Raising a lower bound for paired electrons, a few operators at a time: 8 electrons in 7 orbitals of methyl isocyanate with its N–C3 bond stretched to 2.05 Å

Methyl isocyanate (C₂H₃NO, SMILES CN=C=O, with its heavy atoms numbered from the left), with its N–C3 bond stretched from 1.19 to 2.05 Å. Its heavy atoms lie in the xy plane. Bond lengths in Å: C1–N 1.41; C1–H5 1.09. We keep 8 electrons in 7 delocalized RHF/cc-pVDZ orbitals, named by their main parts, and freeze the other 22. Filled in the mean field: 1 = σ(C1–N) + sp(N), 2 = sp(N) − σ(C1–H5), 3 = σ(C1–N) − sp(N) − σ(C1–H5), 4 = pz(N). Empty: 5 = p(N), 6 = σ*(C1–H5), 7 = σ*(C1–N).

We keep only the states in which every orbital is empty or holds a pair (seniority zero), so that each orbital is a pseudospin. Let b_p remove the pair from orbital p, and n_p = b_p†b_p. Operators on different orbitals commute, b_p b_p = 0 and b_p b_p† = 1 − n_p. Then H = Σ ε_p n_p + Σ_(p<q) [V_pq n_p n_q + K_pq (b_p†b_q + b_q†b_p)], where ε is the energy of a pair, V the repulsion of two pairs and K the exchange integral. It is defined by these rounded values, in millihartree, and any others are zero.
ε1 = −8534, ε2 = −6375, ε3 = −7072, ε4 = −6903, ε5 = −6994, ε6 = −4162, ε7 = −6058
V12 = 1573, V13 = 2023, V14 = 2123, V15 = 2242, V16 = 1476, V17 = 2310, V23 = 1445, V24 = 1404, V25 = 1429, V26 = 1950, V27 = 1763, V34 = 1993, V35 = 2111, V36 = 1360, V37 = 1954, V45 = 2240, V46 = 1228, V47 = 2002, V56 = 1181, V57 = 2097, V67 = 1716
K12 = 58, K13 = 97, K14 = 91, K15 = 94, K16 = 12, K17 = 106, K23 = 85, K24 = 62, K25 = 24, K26 = 111, K27 = 32, K34 = 43, K35 = 36, K36 = 32, K37 = 92, K45 = 31, K46 = 20, K47 = 27, K56 = 12, K57 = 35, K67 = 28

E₀ is the lowest energy of this H for 4 pairs. Leaving out states can only raise the energy, so a lower bound for this H is not one for the whole active space. ⟨H⟩ is linear in the moments, the expectation values of normal-ordered products. As H is real, we can take the state to be real, so that a product and its adjoint have the same moment. Minimizing ⟨H⟩ over all values of the moments that meet a chosen set of necessary conditions is a semidefinite program, and gives a lower bound (the moment or sum-of-squares hierarchy, or bootstrap).

The conditions that we impose are:
- Products of occupations have the moments of some probability distribution over determinants with 4 pairs. Any other moment has the box bounds ±0.5.
- The square O†O has ⟨O†O⟩ ≥ 0 for every real combination O of the operators in a chosen basis, so that their moment matrix ⟨A†B⟩ is positive semidefinite. The basis can hold products of b, b† and n on up to two orbitals. The matrix has a block for each change in the number of pairs: b (with nb), b† (with nb†), b†b (with 1, n and nn), bb and b†b†. A moment enters the program when it first appears in H or in a condition, so a larger basis can bring new unknowns. So we test a candidate on the known part of its matrix, leaving out the operators whose products with it are new moments.

This H is small enough to diagonalize, so we do that first. To make a trial state, we take the main kets of the exact lowest state, and optimize and round their amplitudes. This trial state, which we don't normalize, gives an upper bound. Its kets list the orbitals that hold a pair.
ψ = 500|1 2 3 4⟩ − 67|1 2 3 5⟩ − 29|1 3 4 6⟩ − 26|1 2 4 7⟩ − 24|2 3 4 5⟩ − 22|1 2 4 5⟩ − 20|2 3 4 7⟩ − 6|1 2 4 6⟩ − 6|1 2 3 7⟩ − 5|1 3 4 7⟩ + 4|1 3 5 6⟩ + 4|1 2 5 7⟩ − 3|1 3 4 5⟩ − 3|1 2 3 6⟩ + 3|2 3 5 7⟩ + 2|2 4 5 7⟩ + 2|1 4 6 7⟩ + |3 4 5 6⟩ + |3 4 6 7⟩
Its energy is U ≈ −18349.860, and its correlation energy, counted from its first ket, is 27. The orbitals hold 1.99, 1.99, 1.99, 1.96, 0.04, 0.01 and 0.01 electrons, each rounded separately. By the gap we mean U minus the lower bound, and by a gain or loss a rise or fall of the lower bound. We also use E₀ to judge our progress and decide when to stop.

We start with these operators in the basis:
Block b: b1, b2, b3, b4, b5, b6, b7
Block b†: b1†, b2†, b3†, b4†, b5†, b6†, b7†
The bound is then −18351.616.

At each step we look for single operators or small groups that would rule out the current minimizer, and shortlist them, mainly by cheap estimates that use ψ. We try each candidate by solving again, and keep the one that raises the bound most per operator. Those that we show or work through are picked afterwards: the winner, and a sample that favours large gains and violations. Choices are made before rounding, and ties or very near ties are broken arbitrarily. Gains, losses and computed bounds follow from the rounded gaps, so a very small gain or loss shows as zero. Moments, matrix entries, weights and other diagnostics are each rounded from unrounded values, so they can disagree in the last digits, or show as zero when small. Numbers are computed in floating point unless they are called proved. Proved bounds are rounded outwards, and the windows between them come from the printed numbers, as do percentages. By the minimizer we mean the optimal moments, taken near their analytic centre if they aren't unique.

The dual solution is a certificate: it writes ⟨H⟩ as the bound plus nonnegative terms, such as weighted squares. A term's slack is its value in ψ, so the slacks add up to the gap and show where the bound, or ψ, falls short. In a tight certificate, an operator's square can therefore have a large weight only if the operator nearly annihilates ψ. A certificate's split into squares isn't unique, so squares that we quote in different places can come from different splits.

Step 1. The gap is 1.756. We try 40 candidates, and show 7.
Slack in each block or other part of the certificate, leaving out any that rounds to zero: determinants 1.38, b 0.13, b† 0.25.
Terms with most slack, taking at most one from each block: 265⟨n2n3n4n5⟩ has 0.59; 113⟨n1n3n4n6⟩ has 0.37.
The off-diagonal moments that lower the minimizer's energy most, relative to ψ, are ⟨b1†b5⟩ = −0.056 (−0.047 in ψ; coefficient 188 in ⟨H⟩, counting every term with this moment), ⟨b2†b6⟩ = −0.062 (−0.058 in ψ; coefficient 222 in ⟨H⟩) and ⟨b2†b5⟩ = −0.013 (−0.006 in ψ; coefficient 48 in ⟨H⟩).
Gains from some candidates: the constant, b3†b1 and n1n2 → 0.005; n1, b1†b3 and n2n3 → 0.007; n5 and b5†b7 → 0.050; n5b7 → 0.050; n1b3† and n3b1† → 0.025; n2b3† and n3b2† → 0.071; n5b7† and n7b5† → 0.057.
A larger group can help where its members can't. So when progress is slow, we may also add many of a block's operators at once, and repeatedly drop those that the certificate needs least. Of the groups along the way that are small enough for one step (never over 14) and keep over 15% of the gain that the pruning starts with, we take the one that gains most per operator. Blocks that lack fewer than four operators are left out. A dash means that the operators added gain too little to be worth pruning, or that pruning left no such group. In blocks b†b, b and b† the pruning starts from only 40 of the missing operators.
block | missing operators | gain from all | group left by pruning | its gain | per operator
b†b | 71 | 1.683 | b6†b7, b7†b6, n7, n2n6, n2n7, n6n7 | 0.132 | 0.022
b | 42 | 1.669 | n1b3, n1b7, n2b5, n3b1, n4b5, n6b5 | 0.590 | 0.098
b† | 42 | 1.678 | n3b1†, n1b4†, n2b3†, n3b2†, n2b4†, n6b2†, n3b4†, n4b3†, n6b3†, n7b3†, n6b4†, n7b4†, n6b5† | 1.197 | 0.092
bb | 21 | 0.000 | – | – | –
b†b† | 21 | 0.000 | – | – | –
We keep n1b3, n1b7, n2b5, n3b1, n4b5 and n6b5.
Along the way we also measured n2b3† and n6b3† together, which would have gained 0.220. That is more per operator than our choice, but we passed them over for gaining too little in all.

If a square averages to −v at the minimizer, forcing it up to zero should raise the bound by about kv²/2, where k is its stiffness. A new operator often gains more than that, since it allows other squares too. One extra solve gives the stiffness of every square: 1/k = gᵀ(∇²Φ)⁻¹g, where g is the gradient of that average with respect to the independent moments, and Φ = −μ Σ log det is the interior-point solver's barrier, summed over the blocks and scalar inequalities, at the central path's point with μ = gap/200.

Step 2. The gap is 1.166. We try 30 candidates, and show 7.
Off the diagonal, the energy is lowered most by ⟨b2†b6⟩ = −0.062 (−0.058 in ψ; coefficient 222 in ⟨H⟩), ⟨b2†b7⟩ = −0.015 (−0.010 in ψ; coefficient 64 in ⟨H⟩), ⟨b1†b5⟩ = −0.0483 (−0.0470 in ψ; coefficient 188 in ⟨H⟩) and ⟨b3†b6⟩ = −0.016 (−0.012 in ψ; coefficient 64 in ⟨H⟩).
The minimizer has ⟨n6b1†b5⟩ = −0.058 (0.00 in ψ; coefficient 0 in ⟨H⟩), ⟨n1n6⟩ = 0.00 and ⟨n5n6⟩ = 0.00. For O = n6b1 + n6b5,
⟨O†O⟩ = ⟨n1n6⟩ + ⟨n5n6⟩ + 2⟨n6b1†b5⟩ = 0.000 + 0.000 − 0.116 = −0.116, against 0.003 in ψ.
Adding n6b1 would bring in 6 new moments, and give the enlarged matrix the lowest eigenvalue −0.076, whose eigenvector's square has stiffness 49, which suggests a gain of 0.14. It gains 0.096.
Other candidates:
add | lowest eigenvector of the enlarged matrix | eigenvalue −v | eigenvector's square in ψ | k | kv²/2 | gain
n1b3† | 0.7 n1b3† + 0.5 b4† + 0.5 b2† + 0.09 b5† + … | −0.059 | 0.0001 | 59 | 0.10 | 0.047
n3b1†, n2b5†, n6b5† | 0.6 n3b1† + 0.5 n6b5† + 0.4 b1† + 0.3 b5† + … | −0.11 | 0.003 | 44 | 0.27 | 0.542
n1b7† | 0.5 b4† + 0.5 b7† − 0.5 n1b7† + 0.5 b2† + … | −0.017 | 0.0006 | 3200 | 0.46 | 0.145
n2b5† | 0.7 b1† + 0.5 b5† − 0.5 n2b5† + 0.1 b3† + … | −0.040 | 0.0012 | 230 | 0.18 | 0.459
n6b5† | 0.7 n6b5† + 0.7 b1† + 0.1 b3† − 0.05 b2† + … | −0.059 | 0.0018 | 120 | 0.21 | 0.481
b1†b5†, b1†b7† | 0.8 b1†b5† − 0.6 b1†b7† | −0.0037 | <0.00001 | 30000 | 0.21 | 0.107
We keep n6b5†.

Step 3. The gap is 0.685. We try 30 candidates, and show 6.
Off the diagonal, the energy is lowered most by ⟨b2†b7⟩ = −0.015 (−0.010 in ψ; coefficient 64 in ⟨H⟩), ⟨b3†b6⟩ = −0.015 (−0.012 in ψ; coefficient 64 in ⟨H⟩) and ⟨b4†b7⟩ = −0.017 (−0.012 in ψ; coefficient 54 in ⟨H⟩).
The minimizer has ⟨n5n7⟩ = 0.0049 (0.000 in ψ), ⟨n7⟩ = 0.0049, ⟨n2n5⟩ = 0.021 and ⟨n2b5†b7⟩ = 0.0063. For O = b5†b7 − 0.3 n2n5,
⟨O†O⟩ = [⟨n7⟩ − ⟨n5n7⟩] + 0.09⟨n2n5⟩ − 0.6⟨n2b5†b7⟩ = 0.00000 + 0.00189 − 0.00378 = −0.00189, against 0.0030 in ψ.
Adding b5†b7 and n2n5 would give eigenvalue −0.0017 and stiffness 63000, so we expect 0.091. They gain 0.041.
Other candidates:
add | eigenvector | −v | in ψ | k | kv²/2 | gain
n3b1† | 0.7 n3b1† + 0.5 b4† + 0.5 b2† + 0.09 b5† + … | −0.066 | 0.0001 | 56 | 0.12 | 0.045
n1b5† | 0.7 b3† + 0.5 b5† − 0.5 n1b5† − 0.05 b1† + … | −0.0042 | 0.00047 | 1800 | 0.016 | 0.075
n1b7† | 0.5 b7† + 0.5 b4† − 0.5 n1b7† + 0.5 b2† + … | −0.016 | 0.0006 | 3700 | 0.47 | 0.134
n3b5† | 0.7 b1† + 0.5 b5† − 0.5 n3b5† − 0.2 b3† + … | −0.0046 | 0.00091 | 1400 | 0.015 | 0.009
b1†b5†, b1†b7† | 0.8 b1†b5† − 0.6 b1†b7† | −0.0037 | <0.00001 | 25000 | 0.17 | 0.098
We keep n1b7†.

Step 4. The gap is 0.551. We try 31 candidates, and show 10.
Slack by part: determinants 0.27, b 0.18, b† 0.10.
(a) The minimizer has ⟨n6b4†b5⟩ = −0.0017 (−0.0005 in ψ; coefficient 0 in ⟨H⟩), ⟨n5n6⟩ = 0.0018 (0.0001 in ψ), ⟨n6⟩ = 0.0038 and ⟨n4n6⟩ = 0.0038. For O = n6b4† + 0.6 n6b5†,
⟨O†O⟩ = [⟨n6⟩ − ⟨n4n6⟩] + 0.36[⟨n6⟩ − ⟨n5n6⟩] + 1.2⟨n6b4†b5⟩ = 0.00000 + 0.00072 − 0.00204 = −0.00132, against 0.00080 in ψ.
Adding n6b4† would bring in 5 new moments, and give eigenvalue −0.0014 and stiffness 72000, so we expect 0.071. It gains 0.051.
(b) The minimizer has ⟨n4b1†b5⟩ = −0.028 (−0.047 in ψ; coefficient 0 in ⟨H⟩), ⟨n1⟩ = 0.996, ⟨n4⟩ = 0.981, ⟨n5⟩ = 0.023, ⟨n4n5⟩ = 0.004 and ⟨b1†b5⟩ = −0.047. For O = b1† + 0.8 b5† − 0.8 n4b5†,
⟨O†O⟩ = [1 − ⟨n1⟩] + 0.64[1 − ⟨n5⟩] + 0.64[⟨n4⟩ − ⟨n4n5⟩] + 1.6⟨b1†b5⟩ − 1.6⟨n4b1†b5⟩ − 1.28[⟨n4⟩ − ⟨n4n5⟩] = 0.004 + 0.625 + 0.625 − 0.075 + 0.045 − 1.251 = −0.027, against 0.0038 in ψ.
Adding n4b5† would give eigenvalue −0.018 and stiffness 280, so we expect 0.045. It gains 0.094.
(c) The minimizer has ⟨n5n7⟩ = 0.0047 (0.000 in ψ), ⟨n7⟩ = 0.0047 and ⟨b5†b7⟩ = 0.0059. For O = b5†b7 − 0.2 n5,
⟨O†O⟩ = [⟨n7⟩ − ⟨n5n7⟩] + 0.04⟨n5⟩ − 0.4⟨b5†b7⟩ = 0.00000 + 0.00092 − 0.00236 = −0.00144, against 0.0030 in ψ.
Adding n5 and b5†b7 would give eigenvalue −0.0014 and stiffness 84000, so we expect 0.082. They gain 0.035.
Gains from other candidates: n4b1 → 0.000; n4b3 → 0.000; n5b7 → 0.067; n1b3† → 0.009; n3b1† → 0.026; n3b2† → 0.000; n7b5† → 0.033.
We keep n4b5†. To see why b4† and n4b5† go together, note that b4†|1 2 3 5⟩ = n4b5†|1 2 3 4⟩. These kets have amplitudes −67 and 500 in ψ, so they cancel in b4† + 0.13 n4b5†. Its square averages to 0.00020 in ψ, against 0.018 for b4† alone. The new certificate has n4b5† in the square of b4† + 0.23 n4b5† − 0.16 b1† − 0.15 b3† + …, with weight 82, and its cross terms with n4b5† supply 38 of the coefficient 62 of ⟨b4†b5⟩ in ⟨H⟩.

Step 5. The gap is 0.457. We try 30 candidates.
Terms with most slack: the square of b6 + 0.55 b7 + 0.21 b5 − 0.17 n6b5 + … with weight 721 has 0.08; 23⟨n1n2n4n7⟩ has 0.06; 404⟨n1n2n4n6⟩ has 0.06.
Off the diagonal, the energy is lowered most by ⟨b2†b7⟩ = −0.0130 (−0.0098 in ψ; coefficient 64 in ⟨H⟩), ⟨b3†b6⟩ = −0.0149 (−0.0117 in ψ; coefficient 64 in ⟨H⟩) and ⟨b3†b7⟩ = −0.0529 (−0.0519 in ψ; coefficient 184 in ⟨H⟩).
As a check, we then solve for each operator not yet in block b, with these gains: n1b2 → 0.000; n1b4 → 0.000; n1b5 → 0.002; n1b6 → 0.000; n2b1 → 0.000; n2b3 → 0.000; n2b4 → 0.000; n2b6 → 0.031; n2b7 → 0.007; n3b2 → 0.000; n3b4 → 0.000; n3b5 → 0.000; n3b6 → 0.000; n3b7 → 0.002; n4b1 → 0.000; n4b2 → 0.000; n4b3 → 0.000; n4b6 → 0.000; n4b7 → 0.094; n5b1 → 0.004; n5b2 → 0.001; n5b3 → 0.003; n5b4 → 0.003; n5b6 → 0.002; n5b7 → 0.103; n6b1 → 0.000; n6b2 → 0.000; n6b3 → 0.000; n6b4 → 0.000; n6b7 → 0.000; n7b1 → 0.004; n7b2 → 0.000; n7b3 → 0.001; n7b4 → 0.000; n7b5 → 0.004; n7b6 → 0.000.
The best of these is also the best of our candidates. We keep n5b7.

Step 6. The gap is 0.354. We try 30 candidates, and show 9.
(a) The minimizer has ⟨b2†b7⟩ = −0.0128 (−0.0098 in ψ; coefficient 64 in ⟨H⟩). For A = b2†b7 and B = n2,
⟨A†A⟩ = ⟨n7⟩ − ⟨n2n7⟩ = 0
⟨A†B⟩ = ⟨b2†b7⟩ = −0.013, ⟨B†B⟩ = ⟨n2⟩ = 1.00
So O = A + 0.01B has ⟨O†O⟩ = −0.00016, against 0.000021 in ψ.
Adding n2 and b2†b7 would give eigenvalue −0.00016 and stiffness 420000, so we expect 0.005. They gain 0.006.
(b) The minimizer has ⟨n2b1†b5⟩ = −0.0475 (−0.0468 in ψ; coefficient 0 in ⟨H⟩) and ⟨b1†b5⟩ = −0.0465 (−0.0470 in ψ; coefficient 188 in ⟨H⟩). For A = b1†, B = n2b5†, C = b5† and D = n1b7†,
⟨A†A⟩ = 1 − ⟨n1⟩ = 0.00376
⟨A†B⟩ = ⟨n2b1†b5⟩ = −0.04753, ⟨B†B⟩ = ⟨n2⟩ − ⟨n2n5⟩ = 0.9751
⟨A†C⟩ = ⟨b1†b5⟩ = −0.04648, ⟨B†C⟩ = ⟨n2⟩ − ⟨n2n5⟩ = 0.9751, ⟨C†C⟩ = 1 − ⟨n5⟩ = 0.9782
⟨A†D⟩ = ⟨b1†b7⟩ = −0.0394, ⟨B†D⟩ = ⟨n1n2b5†b7⟩ = 0.004, ⟨C†D⟩ = ⟨n1b5†b7⟩ = 0.004, ⟨D†D⟩ = ⟨n1⟩ − ⟨n1n7⟩ = 0.99
So O = A + 0.32B − 0.27C + 0.04D has ⟨O†O⟩ = −0.00045, against 0.00032 in ψ.
Adding n2b5† would give eigenvalue −0.0011 and stiffness 20000, so we expect 0.012. It gains 0.031.
(c) The minimizer has ⟨n3b1†b2⟩ = 0.0077 (0.001 in ψ; coefficient 0 in ⟨H⟩), ⟨n2⟩ = 0.996, ⟨n3⟩ = 0.995 and ⟨n1n3⟩ = 0.991. For O = b2† − n3b1†,
⟨O†O⟩ = [1 − ⟨n2⟩] + [⟨n3⟩ − ⟨n1n3⟩] − 2⟨n3b1†b2⟩ = 0.0040 + 0.0040 − 0.0154 = −0.0074, against 0.0060 in ψ.
Adding n3b1† would give eigenvalue −0.0076 and stiffness 12, so we expect less than 0.001. It gains 0.016.
Gains from other candidates: n2b6 → 0.030; n1b3† → 0.004; n3b4† → 0.000; n5b4† → 0.003; n6b4† → 0.001; b1†b3† and b2†b3† → 0.000.
We keep n2b5†. Note that n2b5†|1 2 3 4⟩ = b5†|1 2 3 4⟩. So this ket of ψ is annihilated by n2b5† − b5†. Its square averages to 0.003 in ψ, against 1.0 for n2b5† alone. The new certificate has n2b5† in the square of n6b5† + 0.99 n2b5† − 0.99 b5† + 0.07 b4† + …, with weight 298.

Step 7. The gap is 0.323. We try 30 candidates, and show 8.
Slack by part: determinants 0.041, b 0.148, b† 0.134.
(a) The minimizer has ⟨n1b2†b3⟩ = 0.0080 (0.001 in ψ; coefficient 0 in ⟨H⟩), ⟨n1⟩ = 0.996, ⟨n2⟩ = 0.9963 and ⟨n1n3⟩ = 0.991. For O = b2† − 0.9 n1b3†,
⟨O†O⟩ = [1 − ⟨n2⟩] + 0.81[⟨n1⟩ − ⟨n1n3⟩] − 1.8⟨n1b2†b3⟩ = 0.0037 + 0.0041 − 0.0144 = −0.0066, against 0.0047 in ψ.
Adding n1b3† would give eigenvalue −0.0068 and stiffness 11, so we expect less than 0.001. It gains 0.002. The new minimizer satisfies this square mainly by moving ⟨n1b2†b3⟩ from 0.0080 to 0.0018.
(b) The minimizer has ⟨n1⟩ = 0.9962, ⟨n3⟩ = 0.995 and ⟨n1n2⟩ = 0.9926. For O = n1b2† − 0.9 b3†,
⟨O†O⟩ = [⟨n1⟩ − ⟨n1n2⟩] + 0.81[1 − ⟨n3⟩] − 1.8⟨n1b2†b3⟩ = 0.0036 + 0.0041 − 0.0144 = −0.0067, against 0.0047 in ψ.
Adding n1b2† would bring in 5 new moments, and give eigenvalue −0.0050 and stiffness 3.0, so we expect less than 0.001. It gains 0.000. The new minimizer satisfies this square mainly by moving ⟨n1b2†b3⟩ from 0.0080 to 0.0018.
(c) The minimizer has ⟨n2n5⟩ = 0.02142 (0.02165 in ψ) and ⟨n5⟩ = 0.02197 (0.02175 in ψ). For A = b5†, B = n2b5†, C = n6b5† and D = n5b6†,
⟨A†A⟩ = 1 − ⟨n5⟩ = 0.97803
⟨A†B⟩ = ⟨n2⟩ − ⟨n2n5⟩ = 0.974927, ⟨B†B⟩ = ⟨n2⟩ − ⟨n2n5⟩ = 0.97493
⟨A†C⟩ = ⟨n6⟩ − ⟨n5n6⟩ = 0.003103, ⟨B†C⟩ = ⟨n2n6⟩ − ⟨n2n5n6⟩ = 0.000004, ⟨C†C⟩ = ⟨n6⟩ − ⟨n5n6⟩ = 0.00310
⟨A†D⟩ = ⟨b5†b6⟩ = 0.00229, ⟨B†D⟩ = ⟨n2b5†b6⟩ = 0.00189, ⟨C†D⟩ = ⟨b5†b6⟩ = 0.00229, ⟨D†D⟩ = ⟨n5⟩ − ⟨n5n6⟩ = 0.021
So O = A − B − C + 0.1D has ⟨O†O⟩ = −0.00016, against 0.00023 in ψ.
Adding n5b6† would bring in 5 new moments, and give eigenvalue −0.000083 and stiffness 9500000, so we expect 0.033. It gains 0.055.
Gains from other candidates: n2b6 → 0.023; n3b1† → 0.010; n5b7† → 0.014; b2b5 and b2b6 → 0.023; b2†b5† and b2†b6† → 0.012.
We keep n5b6†. The new certificate has n5b6† in the square of n6b5† + 0.98 n2b5† − 0.78 b5† − 0.08 n5b6† + …, with weight 395.

Step 8. The gap is 0.268. We try 31 candidates, and show 8.
add | eigenvector | −v | in ψ | k | kv²/2 | gain
b5†b2, b5†b6, b5†b7 | b5†b6 − 0.2 b5†b7 + 0.06 b5†b2 | −0.00052 | 0.000072 | 120000 | 0.016 | 0.032
n3b7 | 0.7 n3b7 − 0.5 b7 − 0.3 n1b7 − 0.2 n5b7 + … | −0.000069 | 0.000018 | 350000 | 0.001 | 0.002
n5b3 | 0.7 n5b7 − 0.7 n4b5 + 0.3 n6b5 + 0.07 n5b3 + … | −0.000048 | 0.000081 | 490000 | 0.001 | 0.002
n5b6 | 0.8 b6 − 0.5 n5b6 − 0.2 n2b5 − 0.1 b5 + … | −0.00038 | 0.000043 | 95000 | 0.007 | 0.044
n1b3† | 0.7 n1b3† − 0.6 b2† − 0.3 b4† − 0.03 n4b5† + … | −0.0071 | 0.00004 | 12 | <0.001 | 0.005
n3b1† | 0.7 n3b1† − 0.6 b2† − 0.3 b4† − 0.04 b6† + … | −0.0077 | 0.00003 | 8.7 | <0.001 | 0.010
n5b2† | 0.8 b2† − 0.5 n5b2† + 0.05 b6† − 0.03 n5b6† + … | −0.00037 | 0.000013 | 260000 | 0.018 | 0.034
b2†b5†, b5†b6†, b5†b7† | b2†b5† + 0.06 b5†b6† + 0.014 b5†b7† | −0.00060 | 0.000016 | 93000 | 0.017 | 0.032
We keep n5b6. The new certificate has n5b6 in the square of b6 + 0.42 n6b5 − 0.31 b5 − 0.07 n5b6 + …, with weight 944.

Step 9. The gap is 0.224. We try 32 candidates, and show 6.
Slack by part: determinants 0.014, b 0.081, b† 0.129.
Terms with most slack: the square of n6b5† + 0.99 n2b5† − 0.76 b5† − 0.23 n4b5† + … with weight 385 has 0.08; the square of b7 + 0.79 b6 + 0.14 n1b7 + 0.13 b5 + … with weight 624 has 0.05.
(a) The minimizer has ⟨n3b1†b2⟩ = 0.0074 (0.001 in ψ; coefficient 0 in ⟨H⟩), ⟨n1⟩ = 0.9962, ⟨n2⟩ = 0.9964, ⟨n1n2⟩ = 0.9926, ⟨n1n3⟩ = 0.9916 and ⟨b1†b2⟩ = 0.0009. For O = b2 − n1b2 + 0.9 b1 − 0.9 n3b1,
⟨O†O⟩ = ⟨n2⟩ + ⟨n1n2⟩ + 0.81⟨n1⟩ + 0.81⟨n1n3⟩ − 2⟨n1n2⟩ + 1.8⟨b1†b2⟩ − 1.8⟨n3b1†b2⟩ − 1.62⟨n1n3⟩ = 3.5991 (diagonal) − 3.6033 (cross terms) = −0.0042, against 0.0077 in ψ.
Adding n1b2 would bring in 7 new moments, and give eigenvalue −0.0015 and stiffness 3.5, so we expect less than 0.001. It gains 0.000.
(b) The minimizer has ⟨n3b1†b4⟩ = 0.011 (0.007 in ψ; coefficient 0 in ⟨H⟩), ⟨n3⟩ = 0.9952, ⟨n4⟩ = 0.982 and ⟨b2†b4⟩ = 0.001. For O = n3b1† − 0.7 b2† − 0.4 b4†,
⟨O†O⟩ = [⟨n3⟩ − ⟨n1n3⟩] + 0.49[1 − ⟨n2⟩] + 0.16[1 − ⟨n4⟩] − 1.4⟨n3b1†b2⟩ − 0.8⟨n3b1†b4⟩ + 0.56⟨b2†b4⟩ = 0.0036 + 0.0018 + 0.0029 − 0.0104 − 0.0088 + 0.0006 = −0.0103, against 0.0028 in ψ.
Adding n3b1† would give eigenvalue −0.0080 and stiffness 24, so we expect 0.001. It gains 0.013.
Gains from other candidates: n1b3† → 0.003; n1b4† → 0.002; n3b2† → 0.000; b1†b3† and b2†b3† → 0.000.
We keep n3b1†. The new certificate has n3b1† in the square of n3b1† − 0.74 b3† − 0.47 b1† − 0.09 b7† + …, with weight 603.

Step 10. The gap is 0.211. We try 30 candidates, and show 6.
add | eigenvector | −v | in ψ | k | kv²/2 | gain
1, b2†b7 | b2†b7 + 0.013 | −0.00010 | 0.000032 | 680000 | 0.003 | 0.004
n7b1 | 0.6 b7 − 0.6 n1b7 + 0.4 n5b7 − 0.2 n7b1 + … | −0.000030 | 0.000059 | 720000 | <0.001 | 0.007
n1b3† | 0.7 n1b3† − 0.7 b4† − 0.07 b2† − 0.06 n4b5† + … | −0.0015 | 0.00004 | 19 | <0.001 | 0.004
n2b4† | 0.7 b4† − 0.7 n2b4† − 0.08 n2b5† + 0.07 b5† + … | −0.0000058 | 0.0000021 | 7200000 | <0.001 | 0.000
n3b7† | 0.7 b1† − 0.6 n3b1† − 0.1 n3b7† + 0.1 b7† + … | −0.000028 | 0.000013 | 12000000 | 0.005 | 0.005
b1†b3†, b3†b7† | b1†b3† + 0.2 b3†b7† | −0.000052 | 0.000021 | 3600000 | 0.005 | 0.005
We keep n7b1.

Step 11. The gap is 0.204. We try 32 candidates, and show 12.
(a) The minimizer has ⟨b2†b7⟩ = −0.0129 (−0.0098 in ψ; coefficient 64 in ⟨H⟩), ⟨n2⟩ = 1.00, ⟨n7⟩ = 0.00456 and ⟨n2n7⟩ = 0.004491. For O = b7 − n2b7 + 0.01 b2,
⟨O†O⟩ = ⟨n7⟩ + ⟨n2n7⟩ + 0.0001⟨n2⟩ − 2⟨n2n7⟩ + 0.02⟨b2†b7⟩ = 0.004560 + 0.004491 + 0.000100 − 0.008982 − 0.000258 = −0.000089, against 0.000021 in ψ.
Adding n2b7 would bring in 9 new moments, and give eigenvalue −0.000059 and stiffness 2700000, so we expect 0.005. It gains 0.004.
(b) The minimizer has ⟨n7b1†b4⟩ = −0.0017 (0.0005 in ψ; coefficient 0 in ⟨H⟩). For A = b4†, B = n7b1†, C = n4b5† and D = b7†,
⟨A†A⟩ = 1 − ⟨n4⟩ = 0.0177
⟨A†B⟩ = ⟨n7b1†b4⟩ = −0.0017, ⟨B†B⟩ = ⟨n7⟩ − ⟨n1n7⟩ = 0.0016
⟨A†C⟩ = ⟨b4†b5⟩ = −0.131, ⟨B†C⟩ = ⟨n4n7b1†b5⟩ = 0.000, ⟨C†C⟩ = ⟨n4⟩ − ⟨n4n5⟩ = 0.98
⟨A†D⟩ = ⟨b4†b7⟩ = −0.013, ⟨B†D⟩ = ⟨b1†b7⟩ = −0.039, ⟨C†D⟩ = ⟨n4b5†b7⟩ = 0.00, ⟨D†D⟩ = 1 − ⟨n7⟩ = 1.00
So O = A + B + 0.13C + 0.05D has ⟨O†O⟩ = −0.0043, against 0.00007 in ψ.
Adding n7b1† would give eigenvalue −0.0023 and stiffness 63, so we expect less than 0.001. It gains 0.009.
Gains from other candidates: n2 and b2†b7 → 0.004; n4b1 → 0.001; n1b3† → 0.004; n1b4† → 0.002; n1b5† → 0.001; n6b3† → 0.002; n7b3† → 0.001; n7b4† → 0.000; b3b5 and b5b7 → 0.001; b1†b5†, b1†b7† and b5†b7† → 0.002.
We keep n7b1†.

Step 12. The gap is 0.195. We try 48 candidates, and show 6.
Gains from some candidates: the constant and b2†b7 → 0.004; n2b7 → 0.004; n1b3† → 0.001; n5b1† → 0.003; n6b3† → 0.002; b1†b5† and b5†b7† → 0.001.
We again add many operators at once and prune them. In block b†b the pruning starts from only 40 of the missing operators.
block | missing operators | gain from all | group left by pruning | its gain | per operator
b†b | 71 | 0.122 | b3†b6, b3†b7, b6†b7, b7†b6, n1n7, n2n6, n2n7, n3n7, n6n7 | 0.013 | 0.0014
b | 33 | 0.119 | n2b3, n2b6 | 0.080 | 0.040
b† | 35 | 0.121 | n2b3†, n6b3† | 0.018 | 0.0090
bb | 21 | 0.001 | – | – | –
b†b† | 21 | 0.005 | – | – | –
We keep n2b3 and n2b6.

With 18 operators added, the bound is −18349.975 and the gap is 0.115. We stop here, because little is left to gain in this way.

Gains from completing one block: b†b → 0.042; b → 0.039; b† → 0.041; bb → 0.000; b†b† → 0.010.
Putting every allowed operator into the basis would leave a gap of 0.073.

To see which of the first 11 choices still matter, we take each out of the final basis in turn:
operators | gain when added | loss if removed now
n1b3, n1b7, n2b5, n3b1, n4b5, n6b5 | 0.590 | 0.235
n6b5† | 0.481 | 0.015
n1b7† | 0.134 | 0.018
n4b5† | 0.094 | 0.053
n5b7 | 0.103 | 0.098
n2b5† | 0.031 | 0.006
n5b6† | 0.055 | 0.053
n5b6 | 0.044 | 0.062
n3b1† | 0.013 | 0.010
n7b1 | 0.007 | 0.016
n7b1† | 0.009 | 0.009

A cheaper search takes the candidate with the highest score per operator at each step, without trying the others. Let −v be the lowest eigenvalue that the candidate's block would have at the minimizer, and s the average in ψ of that eigenvector's square. From the same start, each score picks up to 13 operators, and stops sooner if it finds no candidate that fits. These are its picks, and the gap after each:
By the violation v: n3b1† → 1.740; n3b1 → 1.705; n4b1† → 1.624; n4b1 → 1.598; n5b1† → 1.048; n4b3† → 0.985; n4b3 → 0.980; n5b6† and n6b5† → 0.919; n5b6 → 0.373; n5b3 → 0.373; n5b3† → 0.367; n5b4 → 0.366.
By the relative violation v/(v + s): n3b1† → 1.740; n3b4† → 1.727; n3b7 → 1.236; n3b5† → 1.150; n3b5 → 1.125; n3b7† → 1.119; n7b2† → 1.102; n7b6 → 1.100; n7b5 → 1.080; n7b1† → 0.964; n7b3† → 0.947; n7b4 → 0.918; n7b4† → 0.899.
By their product v²/(v + s): n1b3† and n3b1† → 1.731; n1b3 → 1.718; n1b7 → 1.196; n1b7† → 1.079; n3b1 → 1.063; n5b7† and n7b5† → 1.005; n5b1† → 1.003; n5b7 → 0.956; n7b4† → 0.951; n7b5 → 0.942; n7b2† → 0.926.
By the estimate kv²/2, capped at gap × v/(v + s): n5b7 → 1.706; n5b7† → 1.614; n5b1† → 1.021; n5b6 → 0.900; n5b2 → 0.418; n6b4† → 0.408; n6b2† → 0.342; n6b2 → 0.233; n2b6 → 0.215; n7b4† → 0.205; n7b1† → 0.182; n4b6 → 0.177; n1b4† → 0.174.
The search above, which also added many operators at once and pruned them, left 0.224 after 13 operators.

The sum-of-squares certificate for the conditions that we chose, rounded to rational numbers and verified in exact arithmetic, proves E₀ ≥ −18349.976. These are some of its main squares:
weight | operator | slack
1488 | b1† + 0.28 b3† − 0.12 n3b1† − 0.06 n7b1† + … | 0.015
1108 | b7 − 0.07 n7b1 + 0.06 b3 + 0.03 b5 + … | 0.010
951 | b2† + 0.07 b3† + 0.06 b4† + 0.06 b6† + … | 0.019
333 | n3b1† − 0.83 b3† − 0.09 b7† + 0.09 n1b7† + … | 0.003
125 | b4† + 0.29 n4b5† + 0.17 b3† − 0.13 b5† + … | 0.003
63 | b3† + 0.53 n7b1† − 0.32 n4b5† + 0.31 b5† + … | 0.003
Note that b7|1 2 4 7⟩ = b3|1 2 3 4⟩. These kets have amplitudes −26 and 500 in ψ, so they cancel in b7 + 0.052 b3. Its square averages to 0.0018 in ψ, against 0.0045 for b7 alone.
Note that b2†|1 3 4 6⟩ = b6†|1 2 3 4⟩. These kets have amplitudes −29 and 500 in ψ, so they cancel in b2† + 0.058 b6†. Its square averages to 0.00014 in ψ, against 0.0035 for b2† alone.
Note that n3b1†|2 3 4 7⟩ = n1b7†|1 2 3 4⟩. These kets have amplitudes −20 and 500 in ψ, so they cancel in n3b1† + 0.04 n1b7†. Its square averages to 0.0022 in ψ, against 0.0038 for n3b1† alone.

With the trial state, we have proved −18349.976 ≤ E₀ ≤ −18349.859, a window of 0.117, or 0.43% of ψ's correlation energy. Our earlier diagonalization gave E₀ ≈ −18349.933, so the lower bound is off by 0.043 and the upper by 0.074.